Exact dimer ground states of a spin-(1, 1, ½, ½) chain with two dimers per cell

Each cell n ∈ ℤ has spins aₙ, bₙ, cₙ and dₙ of lengths 1, 1, ½ and ½ (ħ = 1), in that order. With Tₙ = aₙ + bₙ and Uₙ = cₙ + dₙ,

H = D + λV, D = Σₙ [0.5 Tₙ² + 0.5 Uₙ²], V = Σₙ [dₙ·Tₙ + 2 aₙ₊₁·Tₙ].

Singlets on these dimers have energy 0. Bracket the range −λ₋ ≤ λ ≤ λ₊ in which no state is lower.

Bounds are rounded outwards (lower ones down, upper ones up), but values after ≈ are rounded to the nearest. Percentages come from the printed bounds.

If C is a spin, or a sum of spins, outside a dimer of total spin T, and has length at most ℓ, then −r T²/2 ≤ C·T ≤ ℓ T²/2, with r = 1 for ℓ = ½ and ℓ + 1 otherwise, the triplet being the worst case. H ≥ 0 as long as each dimer's term in D pays for its terms in λV.

For λ > 0, the terms of V, grouped by dimer, obey (dₙ + aₙ₊₁)·Tₙ + aₙ₊₁·Tₙ ≥ −(5/2 + 2) Tₙ²/2, so λ₊ ≥ 2/9. H is also the sum of the translates of

0.375 T₁² + 0.125 T₂² + 0.5 U₁² + λ[d₁·T₁ + 2 a₂·T₁],

which on a₁…b₂ first turns negative at |λ| = 0.4141 for total spin 0, 0.2672 for 1, 0.3954 for 2 and 0.6557 for 3 (and no sooner for any other), so λ₊ ≥ 0.267.

Any state with ⟨λV⟩ < 0 wins once |λ| > ⟨D⟩/|⟨V⟩|. Trial states that gained little or nothing are left out. As a product state that repeats every cell, couple b₁ with a₂ to a singlet, so that ⟨b₁·a₂⟩ = −2; couple c₁ with d₁ to a singlet, so that ⟨c₁·d₁⟩ = −3/4. Per cell this has ⟨D⟩ = 2 and ⟨V⟩ = −4, so λ₊ ≤ 1/2. The best state of a finite run, with singlets elsewhere, gives λ₊ ≤ 0.4686 on a₁…b₂ (total spin 1) and 0.4608 on a₁…d₂ (1). Matrix-product states of bond dimension χ give λ₊ ≤ 1.0091/2.5619 ≤ 0.3939 (χ = 4), 0.7911/2.2427 ≤ 0.3528 (χ = 8) and 0.7292/2.1459 ≤ 0.3399 (χ = 16). Sharing each term among its copies in a cluster, equally or optimally, gives these lower bounds on λ₊:

best cluster tried of each length | equal shares | optimized | short of 0.3399 by | time
a₁…a₂ | 0.244 | 0.244 | 28% | 0.02 s
a₁…b₂ | 0.241 | 0.267 | 21% | 0.04 s
a₁…c₂ | 0.241 | 0.267 | 21% | 0.05 s
a₁…d₂ | 0.244 | 0.269 | 21% | 0.1 s
a₁…a₃ | 0.244 | 0.313 | 7.9% | 1 s
d₁…a₄ | 0.244 | 0.313 | 7.9% | 5 s

So 0.313 ≤ λ₊ ≤ 0.3399. The lower bound comes from the row a₁…a₃, and the upper from the state with χ = 16, by separate certificates that are not printed.

For λ < 0, the terms of −V, grouped by dimer, obey −(dₙ + aₙ₊₁)·Tₙ − aₙ₊₁·Tₙ ≥ −(3/2 + 1) Tₙ²/2, so λ₋ ≥ 2/5. H is also the sum of the translates of

0.5 T₁² + 0.5 U₁² + λ[d₁·T₁ + 2 a₂·T₁],

which on a₁…a₂ first turns negative at |λ| = 1.4613 for total spin 1, 0.4637 for 2, 0.6582 for 3 and 0.8000 for 4 (and no sooner for any other), so λ₋ ≥ 0.463.

As a product state that repeats every cell, couple b₁ + d₁ (spin 3/2) with c₁ to total spin 1, pointing up, so that ⟨b₁·c₁⟩ = −5/6, ⟨c₁·d₁⟩ = −5/12, ⟨bᶻ₁⟩ = 5/6, ⟨dᶻ₁⟩ = 5/12 and ⟨cᶻ₁⟩ = −1/4; point a₁ up. Per cell this has ⟨D⟩ = 19/6 and ⟨V⟩ = 55/12, so λ₋ ≤ 38/55 ≈ 0.6909. Finite runs give λ₋ ≤ 0.6283 on a₁…b₂ (total spin 1) and 0.6193 on a₁…d₂ (1). Matrix-product states give λ₋ ≤ 2.0787/3.4380 ≤ 0.6047 (χ = 4), 1.2724/2.3469 ≤ 0.5422 (χ = 8), 0.7338/1.4461 ≤ 0.5075 (χ = 16) and 0.7079/1.3990 ≤ 0.5061 (χ = 32). Clusters give these lower bounds on λ₋:

best cluster tried of each length | equal shares | optimized | short of 0.5061 by | time
a₁…a₂ | 0.463 | 0.463 | 8.5% | 0.02 s
d₁…a₃ | 0.463 | 0.463 | 8.5% | 0.02 s
c₁…a₃ | 0.446 | 0.463 | 8.5% | 0.04 s
a₁…d₂ | 0.334 | 0.465 | 8.1% | 0.1 s
a₁…a₃ | 0.463 | 0.476 | 5.9% | 1 s
d₁…a₄ | 0.463 | 0.476 | 5.9% | 6 s

So 0.476 ≤ λ₋ ≤ 0.5061. The lower bound comes from the row a₁…a₃, and the upper from the state with χ = 32, by separate certificates that are not printed.